An electron in a 135° sector with a harmonic potential: local-energy bounds

In effective atomic units, H = −½∇² + 0.0002r² acts in the 2D continuum region r < 8, 0 < φ < 3π/4, with ψ = 0 at r = 8 and ψ = 0 on the flat part of the boundary. The wave function is regular at r = 0. Bound E, the lowest level with the angular factor sin(4φ/3), from both sides. Levels are counted within that sector.

Bounds, including intermediate ones, are rounded outwards (lower ones down, upper ones up). Gaps and shortfalls come from the printed numbers.

Since 0.0002r² ≥ 0, and the lowest level without it is at least 0.1428, E ≥ 0.1428.

The angular factor is an eigenfunction of the angular Laplacian with eigenvalue −16/9. Put r = 8x and write the radial function as r^(4/3) f(x). On 0 < x < 1,
  Hf = [−1875x f″ − 6875f′ + 3072x³ f]/(240000x).
The boundary condition is f(1) = 0. If f > 0 inside, E lies between the extremes of the local energy e = Hf/f (Barta). For e to stay finite, f needs f′(0) = 0 and f″(1) = −(11/3)f′(1).

For f = a₀ + a₁x + a₂x² + a₃x³ that means a₁ = 0, a₀ + a₁ + a₂ + a₃ = 0 and 11a₁ + 28a₂ + 51a₃ = 0, so f = 23 − 51x² + 28x³ = (1 − x)(23 + 23x − 28x²). Then e = (74375 + 5888x² + 5888x³ − 7168x⁴)/(460000 + 460000x − 560000x²), which is least near x = 0.38 and greatest at x = 1, so 0.1361 ≤ E ≤ 0.2194.

Degree 4 allows:
  f = (1 − x)(9 + 9x − 16x² + 4x³) = 9 − 25x² + 20x³ − 4x⁴,
  f′ = −50x + 60x² − 16x³,
  f″ = −50 + 120x − 48x²,
  240000x·Hf = 437500x − 637500x² + 227648x³ − 76800x⁵ + 61440x⁶ − 12288x⁷,
  e = (109375 − 50000x + 6912x² + 6912x³ − 12288x⁴ + 3072x⁵)/(540000 + 540000x − 960000x² + 240000x³).
Expand both polynomials in x^j(1 − x)^(5 − j):
j | numerator | denominator | ratio
0 | 109375 | 540000 | 0.2025
1 | 496875 | 3240000 | 0.1534
2 | 900662 | 6600000 | 0.1365
3 | 821398 | 6000000 | 0.1369
4 | 369147 | 2460000 | 0.1501
5 | 63983 | 360000 | 0.1777
The denominators are positive, so f has no other zero and e is a weighted mean of the ratios. Rows 2 and 0, rounded outwards, prove 0.1364 ≤ E ≤ 0.2026.

Degree 9 does better:
  f = (1 − x)(231 + 231x − 236x² − 235x³ + 104x⁴ + 122x⁵ − 52x⁶ − 18x⁷ + 9x⁸) = 231 − 467x² + x³ + 339x⁴ + 18x⁵ − 174x⁶ + 34x⁷ + 27x⁸ − 9x⁹,
  f′ = −934x + 3x² + 1356x³ + 90x⁴ − 1044x⁵ + 238x⁶ + 216x⁷ − 81x⁸,
  f″ = −934 + 6x + 4068x² + 360x³ − 5220x⁴ + 1428x⁵ + 1512x⁶ − 648x⁷,
  240000x·Hf = 8172500x − 31875x² − 16240368x³ − 1293750x⁴ + 15530376x⁵ − 4310678x⁶ − 3278592x⁷ + 1827171x⁸ − 534528x⁹ + 104448x¹⁰ + 82944x¹¹ − 27648x¹²,
  e = (8172500 + 8140625x − 8099743x² − 9393493x³ + 6136883x⁴ + 1826205x⁵ − 1452387x⁶ + 374784x⁷ − 159744x⁸ − 55296x⁹ + 27648x¹⁰)/(55440000 + 55440000x − 56640000x² − 56400000x³ + 24960000x⁴ + 29280000x⁵ − 12480000x⁶ − 4320000x⁷ + 2160000x⁸).
Expand both polynomials in x^j(1 − x)^(10 − j):
j | numerator | denominator | ratio
0 | 8172500 | 55440000 | 0.147412
1 | 89865625 | 609840000 | 0.147359
2 | 432928382 | 2937120000 | 0.147399
3 | 1199571063 | 8139120000 | 0.147383
4 | 2113627128 | 14343600000 | 0.147357
5 | 2472987292 | 16779120000 | 0.147385
6 | 1945921368 | 13197360000 | 0.147448
7 | 1017719583 | 6901680000 | 0.147460
8 | 339334424 | 2301840000 | 0.147419
9 | 65330573 | 443040000 | 0.147460
10 | 5517982 | 37440000 | 0.147382
Rows 4 and 9, rounded outwards, prove 0.147356 ≤ E ≤ 0.147460. Subdivision sharpens that to 0.147381 ≤ E ≤ 0.147437, with e least at x = 1.

The next level in the sector is Δ ≈ 0.295 higher. Polynomials fitted to flatten e about a numerical solution's energy, checked exactly, give:
degree | lower | upper | gap/Δ | seconds
5 | 0.1444 | 0.1504 | 0.020 | 0.008
7 | 0.14730 | 0.14753 | 7.8e-4 | 0.01
9 | 0.1474103 | 0.1474151 | 1.6e-5 | 0.01
11 | 0.147412684 | 0.147412755 | 2.4e-7 | 0.02

At E ≈ 0.1474 the eigenfunction's series begins 1 − 2.02x² + 1.49x⁴, and f/231 begins 1 − 2.02x² + 0.00433x³ + 1.47x⁴ + 0.0779x⁵. The printed f of degree 9 has ⟨r⟩ ≈ 4.618, against 4.618 for the eigenfunction (both uncertified). Its bounds are 1.9e-4 Δ apart, while its mean energy is only 3.7e-9 Δ above E (from unrounded values). The comparison bound falls short of the best upper bound by 0.016 Δ (potential's minimum).

The sector's lowest level of H + gr² is concave in g, with slope ⟨r²⟩. Local-energy bounds put it above 0.1497049 at g = 0.0001, above 0.1451114 at g = −0.0001 and below 0.1474128 at g = 0. The two chords give 22.921 ≤ ⟨r²⟩ ≤ 23.014.